Extinction rate of a population with infection, hopping and triplet annihilation

Each site of an infinite chain is empty (0) or holds a particle (1). Strings of adjacent sites change as follows:
1 → 0 at rate 1
10 → 11 and 01 → 11 at rate 0.5 each
10 → 01 and 01 → 10 at rate 0.75 each
111 → 000 at rate 0.5
Bound the gap α above the empty state: the supremum of the rates at which the mean particle number decays exponentially from every finite start.

Bounds are rounded outwards (lower ones down, upper ones up). The percentage width comes from the printed bounds.

Let [w] count the occurrences of a pattern w, with * for any site, and let a prime denote the expected rate of change. Empty sites can be eliminated, as in [10] = [1] − [11]. Then
[1]′ = −[11] − 1.5[111]
[11]′ = [1] − 4.5[11] + 2.5[1*1] − 2[111] − [1111]
[1*1]′ = 2.5[11] − 5[1*1] − 1.5[111] + 2.5[1**1] − 0.5[1*11] − 0.5[11*1] − [1111] − 0.5[1*111] − 0.5[111*1]

Lower bounds. These equations need not close. It is enough to find a combination F, at least a multiple of the particle number, with F′ ≤ −γF in every finite configuration; then α ≥ γ.
- F = [1] has F′ = −[11] − 1.5[111]. On the configurations 1, 11, 101, 111, 1001, 1011, 1101, 1111, −F′/F is 0, 0.50, 0, 1.17, 0, 0.33, 0.33, 1.50. In general −F′ = [11] + 1.5[111] ≥ 0, which does not show decay.
- F = 30[1] − 7[11] = 23[1] + 7[01] has F′ = −7[1] + 1.5[11] − 17.5[1*1] − 31[111] + 7[1111]. On the configurations 1, 11, 101, 111, 1001, 1011, 1101, 1111, −F′/F is 0.23, 0.24, 0.53, 0.88, 0.23, 0.45, 0.45, 1.15. In general −F′ − 0.23F = 0.1[1] + 0.11[11] + 17.5[101] + 41.5[111] + 7[0111] ≥ 0, so α ≥ 0.23.
- F = 6[1] − 2[11] − [1*1] = 3[1] + 2[01] + [001] + [011] has F′ = −2[1] + 0.5[11] − 3.5[111] − 2.5[1**1] + 0.5[1*11] + 0.5[11*1] + 3[1111] + 0.5[1*111] + 0.5[111*1]. On the configurations 1, 11, 101, 111, 1001, 1011, 1101, 1111, −F′/F is 0.33, 0.35, 0.36, 0.65, 0.54, 0.50, 0.50, 0.75. In general −F′ − 0.33F = 0.02[1] + 0.16[11] + 0.33[101] + 1.33[111] + 2[0111] + 2.5[1001] + 2[1011] + 1.5[1101] + 0.5[00111] + 0.5[01101] + [01111] ≥ 0, so α ≥ 0.33.

Upper bounds. Ending the process once its particles span more than 3 sites only speeds the decay. The shapes 1, 11, 101, 111 then have the generator G = [[−2,1,0,0], [2,−4.5,1.5,1], [2,1.5,−7,1], [0,2,1,−6]]. The vector f = (6, 6, 4, 3) has −Gf = (6, 6, 4, 2) ≤ 1.00f, so α ≤ 1.00. Widths 2, 4, 6, 9, 12 with f optimized give 1.37, 0.778, 0.583, 0.488, 0.461 (the last in 5 s).

An F with F′ ≥ −γF likewise gives α ≤ γ. Linear programs over the patterns up to each length, verified in integers, give:
length | α ≥ | α ≤ | seconds
1 | none | 2.50 | 0.2
2 | 0.234 | 1.45 | 0.2
3 | 0.360 | 0.869 | 0.2
4 | 0.417 | 0.673 | 0.3
5 | 0.436 | 0.569 | 0.4
6 | 0.443 | 0.519 | 0.8
8 | 0.447 | 0.476 | 15

So 0.447 ≤ α ≤ 0.461, a width of 3.0% of the upper bound. Of the lengths tried, 2 is the first to prove exponential extinction.